The ground-state spin of Mn₁₀Fe₂ as a trivalent cage of 2 triangles, 2 quadrilaterals, 2 pentagons and 2 hexagons

Sites 1, 2, 5…12 are Mn³⁺ (s = 2); sites 3, 4 are Fe³⁺ (s = 5/2). H = Σ J Sᵢ·Sⱼ over 18 bonds (model values, cm⁻¹):
J = 30 on 1–3, 2–3, 4–5, 4–6
J = 12 on 1–2, 1–8, 2–10, 5–6, 5–11, 6–7, 7–8, 7–12, 8–9, 9–10, 9–12, 10–11, 11–12
J = 10 on 3–4
Without diagonalizing, which total spin from 0 to 25 has the least energy E(S)? M is the total Sᶻ.

Bounds, including those in the coupled state's steps, are rounded outwards (lower ones down, upper ones up) unless marked “about”. Differences and the percentage come from the printed bounds.

Lieb–Mattis fails on the loop 1–2–3–1, with its 3 antiferromagnetic bonds. A best collinear state turns 3, 5, 6, 8, 10, 12 down and frustrates 1–2, 5–6, for an energy −1286.5 + 2×96 = −1094.5 and |M| = 0.

S(A) sums the spins on the sites A, and a ⊗ b → c gives the sizes of two spins and of their sum. In a coupled state Sᵢ acts as gᵢS(A) (projection theorem), with g = 1 at first. Joining A to B adds the energy K times the product S(A)·S(B), where K = Σ J gᵢgⱼ over the bonds between them:
  Align S(1,2) to 4: g = 1/2, inner bonds 12×4 = 48.
  Align S(4,11) to 9/2: g = 4/9 for s = 2 and 5/9 for s = 5/2.
  Align S(8,10,12) to 6: g = 1/3.
  S(8,10,12) with S₉, 6 ⊗ 2 → 4: product (20 − 42 − 6)/2 = −14, K = 3×12×(1/3) = 12, energy −168; g scales by (42 − 14)/20 = 7/5 and −2/5.
  S(4,11) with S₅, 9/2 ⊗ 2 → 5/2: product (8.75 − 24.75 − 6)/2 = −11, K = 30×(5/9) + 12×(4/9) = 22, energy −242; g scales by (24.75 − 11)/8.75 = 11/7 and −4/7.
  S₆ with S(8,9,10,12), 2 ⊗ 4 → 6: product (42 − 6 − 20)/2 = 8, K = 0, energy 0; g scales by (6 + 8)/42 = 1/3 and 2/3.
  S(1,2) with S(4,5,11), 4 ⊗ 5/2 → 13/2: product (48.75 − 20 − 8.75)/2 = 10, K = 0, energy 0; g scales by (20 + 10)/48.75 = 8/13 and 5/13.
  S(6,8,9,10,12) with S₇, 6 ⊗ 2 → 4: product (20 − 42 − 6)/2 = −14, K = 12×(1/3) + 2×12×(14/45) = 172/15, energy −2408/15; g scales by (42 − 14)/20 = 7/5 and −2/5.
  S₃ with S(6…10,12), 5/2 ⊗ 4 → 13/2: product (48.75 − 8.75 − 20)/2 = 10, K = 0, energy 0; g scales by (8.75 + 10)/48.75 = 5/13 and 8/13.
  S(1,2,4,5,11) with S(3,6…10,12), 13/2 ⊗ 13/2 → 0: product (0 − 48.75 − 48.75)/2 = −48.75, K > 14.234, energy < −693.9.
So min E ≤ 48 − 168 − 242 − 2408/15 − 693.9 < −1216.4, with S = 0. A matrix-product state certifies E(0) ≤ −1278.9. Any sector with a lower bound above that is out.

Split H − 72M into solvable pieces, whose minima add up to a lower bound. M′ is a piece's own M:
  14 S₁·S₃ − 21M′ is least at 2 ⊗ 5/2 → 1/2: 14×(−7) − 21×(1/2) = −108.5; likewise S₂·S₃, S₄·S₅ and S₄·S₆
  12 S₁·S₈ − 24M′ is least at 2 ⊗ 2 → 1: 12×(−5) − 24×1 = −84; likewise S₂·S₁₀, S₅·S₁₁ and S₆·S₇
  2 S₃·S₄ − 3M′ is least at 5/2 ⊗ 5/2 → 1: 2×(−7.75) − 3×1 = −18.5
  6 S₇·S₈ − 12M′ is least at 2 ⊗ 2 → 1: 6×(−5) − 12×1 = −42; likewise S₁₀·S₁₁
  6 S₇·S₁₂ − 12M′ is least at 2 ⊗ 2 → 1: 6×(−5) − 12×1 = −42; likewise S₈·S₉, S₉·S₁₀ and S₁₁·S₁₂
  4 S₃·S(1,2,4) is least at 5/2 ⊗ 13/2 → 4: 4×(−18.75) = −75; likewise S₄·S(3,5,6)
  6 S(1,2,3)² − 27M′ is least at spin 3/2: 6×3.75 − 27×(3/2) = −18; likewise S(4,5,6)²
  6 S(7,9)·S(8,12) − 24M′ is least at 4 ⊗ 4 → 3: 6×(−14) − 24×3 = −156; likewise S(9,11)·S(10,12)
Bonds in several pieces get their full J: 14 + 12 + 4 = 30 on 1–3; 2×4 + 2 = 10 on 3–4; 2×6 = 12 on 7–8, 7–12, 9–12 (and bonds equivalent by symmetry). The pieces' fields total 27 + 24 + 21 = 72 on 1, 2, 5, 6; 27 + 2×21 + 3 = 72 on 3, 4; 2×24 + 2×12 = 72 on 7…12. Subtract the squares' s(s+1) terms, 249. The sum is −4×108.5 − 4×84 − 18.5 − 2×42 − 4×42 − 2×75 − 2×18 − 2×156 − 249 = −1787.5, so at M = S, E(S) ≥ −1787.5 + 72S. That reaches −1278.9 at S ≈ 7.06, and excludes S ≥ 8.

A moment bound minimizes ⟨H⟩ requiring only ⟨O†O⟩ ≥ 0 for spin polynomials O of a given degree (at degree 3, scalars and vectors on connected sites), and that S² acts as S(S+1) in the moments used. Optimality adds two facts about a sector's lowest state: ⟨[H, Sᵢ·Sⱼ×Sₖ]⟩ = 0, and ⟨[O, [H, O]]⟩ ≥ 0 for O = Σ c Sᵢ·Sⱼ. Certified bounds on E(S) (costs are for S = 0), with a dash where one wasn't run:
S | multiplets | degree 1 (22 moments, <0.1 s) ≥ | degree 2 (621, 0.7 s) ≥ | + optimality (621, 1 s) ≥ | + degree 3 (2569, 8 s) ≥ | trial ≤
0 | 493,780 | −1605.0 | −1283.0 | −1282.0 | −1279.4 | −1278.9
1 | 1,430,066 | −1598.4 | −1276.3 | −1275.3 | −1272.5 | −1271.8
2 | 2,221,011 | −1585.1 | −1262.7 | – | – | –
3 | 2,796,101 | −1565.1 | −1242.1 | – | – | –
4 | 3,118,323 | −1538.3 | −1214.4 | – | – | –
5 | 3,187,141 | −1504.8 | −1179.4 | – | – | –
6 | 3,034,416 | −1464.3 | −1137.2 | – | – | –
7 | 2,714,866 | −1417.0 | −1087.7 | – | – | –
The spins not listed are already excluded.

Degree 1 removes none; degree 2 removes S = 1 to 7. E(0) is enclosed to 0.5 cm⁻¹ (0.039% of 1278.9). So the ground state has S = 0, as the collinear state suggests. The lowest level of another spin lies between −1272.5 + 1278.9 = 6.4 and −1271.8 + 1279.4 = 7.6 cm⁻¹ higher. In H − hM, no higher spin crosses before h = 6.4 cm⁻¹, about 6.9 T at g = 2 (0.9337 cm⁻¹ per tesla).

Uncertified, symmetrized ⟨Sᵢ·Sⱼ⟩ at S = 0 in the last relaxation (trial state in brackets), for one bond of each symmetry class: 3.82 (3.83) on 1–2, −6.03 (−6.03) on 1–3, −4.43 (−4.43) on 1–8, −5.45 (−5.45) on 3–4, −4.52 (−4.52) on 7–8, −4.52 (−4.52) on 7–12, −4.58 (−4.58) on 9–12.